Is there a gap in a weighted Motzkin chain?

Each site of an infinite chain has the states |0⟩, |u⟩, |d⟩, and H = Σhᵢ, where hᵢ acts on 2 consecutive sites as P₁ + P₂ + P₃, with orthogonal projectors on
P₁: |0u⟩ − 2|u0⟩
P₂: 2|d0⟩ − 3|0d⟩
P₃: |00⟩ − 3|ud⟩
Bound Δ, the infimum of the positive spectrum over all finite defects and domain walls between zero-energy states.

Lower bounds on the levels εₘ are rounded down.

The moves conserve the count N(u) − N(d). Up to period 3, the repeating patterns on which no term acts are u and d.

Upper bounds. H maps a finite defect in such patterns only to other shapes and positions of it, and any positive level among these is at least Δ (z is the Bloch phase per step, tried at ±1). A search of hundreds of defects for low levels gave these examples:
- …uuu 0 uuu… only hops, in steps of 1. On it 5H = 5 − 2z − 2z⁻¹. At z = 1 this is 1/5.
- …ddd 0 ddd… only hops, in steps of 1. On it 13H = 13 − 6z − 6z⁻¹. At z = 1 this is 1/13.

On 3 sites, h₁+h₂ splits the strings on which it acts into connected classes:
000 0ud u0d ud0: [[26,−39,0,−39], [−39,143,−52,0], [0,−52,194,−60], [−39,0,−60,157]]/130, characteristic polynomial 6500x⁴ − 26000x³ + 32365x² − 12730x + 9, eigenvalues 0.000708, 0.851, 1.15, 2.00
00u 0u0 u00 uud udu: [[3,−4,0,0,−3], [−4,10,−4,0,0], [0,−4,9,−3,0], [0,0,−3,9,0], [−3,0,0,0,9]]/10, characteristic polynomial x(1250x⁴ − 5000x³ + 7175x² − 4350x + 927), eigenvalues 0, 0.496, 0.921, 1.08, 1.50
00d 0d0 udd d00 dud: [[103,−60,−39,0,0], [−60,130,0,−60,0], [−39,0,117,0,0], [0,−60,0,53,−39], [0,0,0,−39,117]]/130, characteristic polynomial x(8450x⁴ − 33800x³ + 48055x² − 28510x + 5823), eigenvalues 0, 0.447, 0.917, 1.08, 1.55
0uu u0u uu0: [[1,−2,0], [−2,5,−2], [0,−2,4]]/5, eigenvalues 0, 3/5, 7/5
0du d0u du0: [[45,−30,0], [−30,33,−26], [0,−26,52]]/65, characteristic polynomial x(65x² − 130x + 61), eigenvalues 0, (65 − 2√65)/65, (65 + 2√65)/65
0dd d0d dd0: [[9,−6,0], [−6,13,−6], [0,−6,4]]/13, eigenvalues 0, 7/13, 19/13

Lower bounds. Let εₘ be the least nonzero level of m consecutive terms with open ends. Terms more than 1 apart commute, so their products are ≥ 0, and ‖h‖ ≤ 1. Squaring the block and adding its translates, as Knabe did, then gives Δ ≥ (mεₘ − 1)/(m − 1), which no length below makes positive. A semidefinite program also looks for a γ for which H² − γH splits into positive m-term pieces and positive distant products, so Δ ≥ γ.
m | largest matrix | εₘ ≥ | in the class of | unknowns in the program | γ | seconds
2 | 5 | 0.000708 | 000 | 3 | fails (≈ −0.38) | 0.02
3 | 12 | 0.000472 | 000d | 39 | fails (≈ −0.054) | 0.05
4 | 30 | 0.000382 | 000du | 333 | fails (≈ −0.0079) | 0.1
5 | 76 | 0.000322 | 000ddu | 2550 | fails (≈ −0.00062) | 6
6 | 196 | 0.000299 | 000dddu | – | not run | 0.2

So Δ ≤ 1/13, and none of these lower bounds is positive.